64 particles with the inverse-cube repulsion 1/r³ in a periodic 2D cell

64 identical classical particles lie in a periodic cell of area 64, which is a 60° rhombus. They and their images interact by v(r) = 1/r³. Enclose e₀, the least value of the energy per particle e.

Bounds, including the one on the difference from the infinite crystal, are rounded outwards (lower ones down, upper ones up). Gaps come from the printed bounds.

The edges are 8.597, 8.597, and the wave exp(2πik·x) with indices (n₁ n₂) has k² = q/55.426, where q = n₁² + n₂² − n₁n₂. Take Ewald's split v = s + w with s = ∫ exp(−τr²) τ^(1/2) dτ/Γ(3/2) over τ > π, and let a hat denote the Fourier transform. Then e = b + ½ Σ s(r) + ½ Σ m ŵ(k). The first sum is over a particle's partners and images, averaged over particles, and the second over k ≠ 0, with m = |Σ exp(2πik·x)|²/4096. The constant is b = [ŵ(0) − w(0)]/2 = 4.1887902. Both sums are nonnegative, so e₀ ≥ 4.188.

A Bravais lattice fits if its reciprocal basis has integer indices with determinant ±64. The best found are:
basis | q | first three r (partners) | ½ Σ s | ½ Σ m ŵ | e, at most
(8 0) (0 8) | 64, 64 | 1.075 (6), 1.861 (6), 2.149 (6) | 0.1552408 | 0.1023416 | 4.4463726
(1 8) (8 0) | 57, 64 | 1.014 (2), 1.075 (2), 1.148 (2) | 0.16612 | 0.10803 | 4.4630
(2 8) (8 0) | 52, 64 | 0.969 (2), 1.075 (2), 1.231 (2) | 0.1929 | 0.1219 | 4.5036
(6 8) (5 −4) | 52, 61 | 0.969 (2), 1.049 (2), 1.295 (2) | 0.2004 | 0.1260 | 4.5152
None of 304 numerical descents beats the first.

Following Delsarte and Yudin, move a function g(x) = Σ g_k cos(2πk·x)/64 from the first sum to the second. Both stay nonnegative if g lies below s summed over images and g_k ≥ −ŵ(k), and the bound rises by [g₀ − g(0)]/2. Linear programs find g, and Taylor bounds on boxes prove the inequality. Gaps are relative to the 0.258 between b and the upper bound. Unused waves have g_k = 0, so their ½ Σ m ŵ is dropped, which is listed for the best trial on the same scale. The relaxed (dual) optimum can give an unused wave an impossible m ≤ −0.002, and the first with k² < 5.5 is named.
q up to | waves | lower bound | gap | dropped | violated | seconds
16 | 60 | 4.205 | 94% | 40% | m(5 3) = −0.23 | 0.2
37 | 138 | 4.305 | 55% | 40% | m(7 5) = −0.28 | 0.2
61 | 222 | 4.340 | 41% | 40% | m(10 6) = −0.098 | 0.4
124 | 450 | 4.44466 | 0.66% | under 0.1% | m(13 7) = −0.029 | 0.7 (second of two passes)
183 | 672 | 4.4463419 | 0.012% | under 0.1% | – | 2.3 (second of two passes)
279 | 1026 | 4.4463708 | 0.00070% | under 0.1% | – | 2.0
So 4.4463708 ≤ e₀ ≤ 4.4463726. The smallest gaps also reflect the solver's tolerance, which tightens from row to row.

Some waves of the best certificate, with m averaged over those related by symmetry (uncertified; 0 means zero within the solvers' tolerance):
indices | number | q | k | ŵ | ŵ + g_k | m, relaxed | m, trial
(1 1) | 6 | 1 | 0.134 | 7.97 | 8.71 | 0 | 0
(2 1) | 6 | 3 | 0.233 | 5.46 | 6.09 | 0 | 0
(2 2) | 6 | 4 | 0.269 | 4.71 | 5.28 | 0 | 0
(7 5) | 12 | 39 | 0.839 | 0.202 | 0.125 | 0 | 0
(7 6) | 12 | 43 | 0.881 | 0.151 | 0.0732 | 0 | 0
(8 4) | 6 | 48 | 0.931 | 0.105 | 0.0346 | 0 | 0
(7 7) | 6 | 49 | 0.940 | 0.0975 | 0.0281 | 0 | 0
(8 5) | 12 | 49 | 0.940 | 0.0975 | 0.0289 | 0 | 0
(8 6) | 12 | 52 | 0.969 | 0.0787 | 0.015 | 0 | 0
(8 7) | 12 | 57 | 1.014 | 0.0554 | 0.0042 | 0 | 0
(9 5) | 12 | 61 | 1.049 | 0.0419 | 2.9×10⁻⁶ | 0 | 0
(9 6) | 12 | 63 | 1.066 | 0.0365 | 7.2×10⁻⁸ | 0 | 0
(8 8) | 6 | 64 | 1.075 | 0.0341 | 0 | 1 | 1
(9 7) | 12 | 67 | 1.099 | 0.0278 | 1.7×10⁻⁷ | 0 | 0
(9 8) | 12 | 73 | 1.148 | 0.0185 | 0.0018 | 0 | 0
(10 5) | 6 | 75 | 1.163 | 0.0162 | 0.0024 | 0 | 0
(10 6) | 12 | 76 | 1.171 | 0.0151 | 0.0031 | 0 | 0
(10 7) | 12 | 79 | 1.194 | 0.0124 | 0.0044 | 0 | 0
(9 9) | 6 | 81 | 1.209 | 0.0108 | 0.0064 | 0 | 0
(10 8) | 12 | 84 | 1.231 | 0.00886 | 0.0075 | 0 | 0

The infinite triangular crystal has e = 4.4463726. The trial matches that, and nothing in this cell is more than 1.8×10⁻⁶ lower.